A one-dimensional cluster ABC with contact forces

The real line holds one particle A of mass 1, one particle B of mass 3 and one particle C of mass 2. H = Σpᵢ²/2mᵢ + Σgᵢⱼδ(xᵢ − xⱼ) over three pairs (ħ = 1), where g(AB) = −3, g(AC) = 0 and g(BC) = −4. Is ABC stable, and where is the bottom E of its spectrum?

Decimal bounds, including those on the margin of stability, are rounded outwards (lower ones down, upper ones up). Percentages come from the printed bounds.

A pair of reduced mass μ has the cusp exp(−κ|x|), with κ = −μg: κ(AB) = 3 × 3/4 = 9/4, κ(AC) = 0 × 2/3 = 0 and κ(BC) = 4 × 6/5 = 24/5. So AB is bound at −½ × 9/4 × 3 = −27/8 and BC is bound at −½ × 24/5 × 4 = −48/5.

Hall–Post: the internal kinetic energy is the sum of the pairs' relative ones with weights (mᵢ + mⱼ)/6, and each weight divides that pair's energy. That gives E ≥ −(27/8)/(2/3) − (48/5)/(5/6) = −6633/400 = −16.5825.

Barta: E is at least the least Hψ/ψ of any positive ψ. The product ψ of the three cusps cancels every δ, and decays in each gap at the rate a = Σκ of the pairs spanning it. With vᵢ = −∂ᵢ ln ψ/mᵢ, the three orderings up to reflection have
ordering | a | v | Hψ/ψ = −Σ½mv² | probability
ABC | 9/4, 24/5 | −9/4, −17/20, 12/5 | −81/32 − 867/800 − 144/25 = −75/8 | 1/2
ACB | 9/4, 141/20 | −9/4, −12/5, 47/20 | −81/32 − 144/25 − 6627/800 = −663/40 | 16/47
BAC | 141/20, 24/5 | −47/20, 9/4, 12/5 | −6627/800 − 81/32 − 144/25 = −663/40 | 15/94
The least value, in ACB and BAC, proves E ≥ −663/40 = −16.5750. The probabilities go as 1/Πa, and averaging gives E ≤ −519/40 = −12.9750.

The v need not be a gradient. Squaring ∂ᵢ + mᵢvᵢ proves E ≥ −max Σ½mv² whenever the separation speeds of two neighbours, before and after their exchange, add up to at least −2g: 6 for AB, 0 for AC and 8 for BC. The optimum rounds to this, with v reversed and negated in mirror images.
ordering | v | Σ½mv²
ABC | −2.78, −0.96, 2.83 | 13.2555
ACB | −2.07, −2.11, 2.1 | 13.20955
BAC | −2.1, 2.08, 2.12 | 13.2726
In ABC, for instance, AB has 1.82 + 4.18 = 6 with BAC and BC has 3.79 + 4.21 = 8 with ACB. Hence E ≥ −13.2726.

For an upper bound, let the rate in a gap depend freely on the two groups that it separates: a = 2.4 for A–BC, 6.7 for B–AC and 5.1 for C–AB.
ordering | probability | v | Σ½mv² | contacts Σga
ABC | 0.4718 | −2.4, −0.9, 2.55 | 10.60 | −7.2 − 20.4 = −27.6
ACB | 0.3592 | −2.4, −2.15, 67/30 | 14.98 | −26.8
BAC | 0.1690 | −67/30, 1.6, 2.55 | 15.26 | −20.1
The unrounded entries give E ≤ −13.0833, and sums of 3, 8 and 24 such functions give −13.1095, −13.1376 and −13.1428 (0.57 s).

Against E ≤ −13.1428, relative gaps are 26% for Hall–Post, 26% for Barta and 0.75% for the unrounded v, whose bound is −13.2411 (8 ms). Uncertified, the optimum's multipliers (and the trial state) give probability 0.427 (0.454) to ABC, 0.384 (0.370) to ACB and 0.189 (0.176) to BAC, while ⟨δ⟩ is 2.38 (2.32) for AB, 1.59 (1.69) for AC and 4.84 (4.83) for BC.

Thresholds are −48/5 for A + BC, −27/8 for C + AB and 0 for B + AC. So ABC is stable, by at least 3.5428 and at most 3.6411, against A + BC.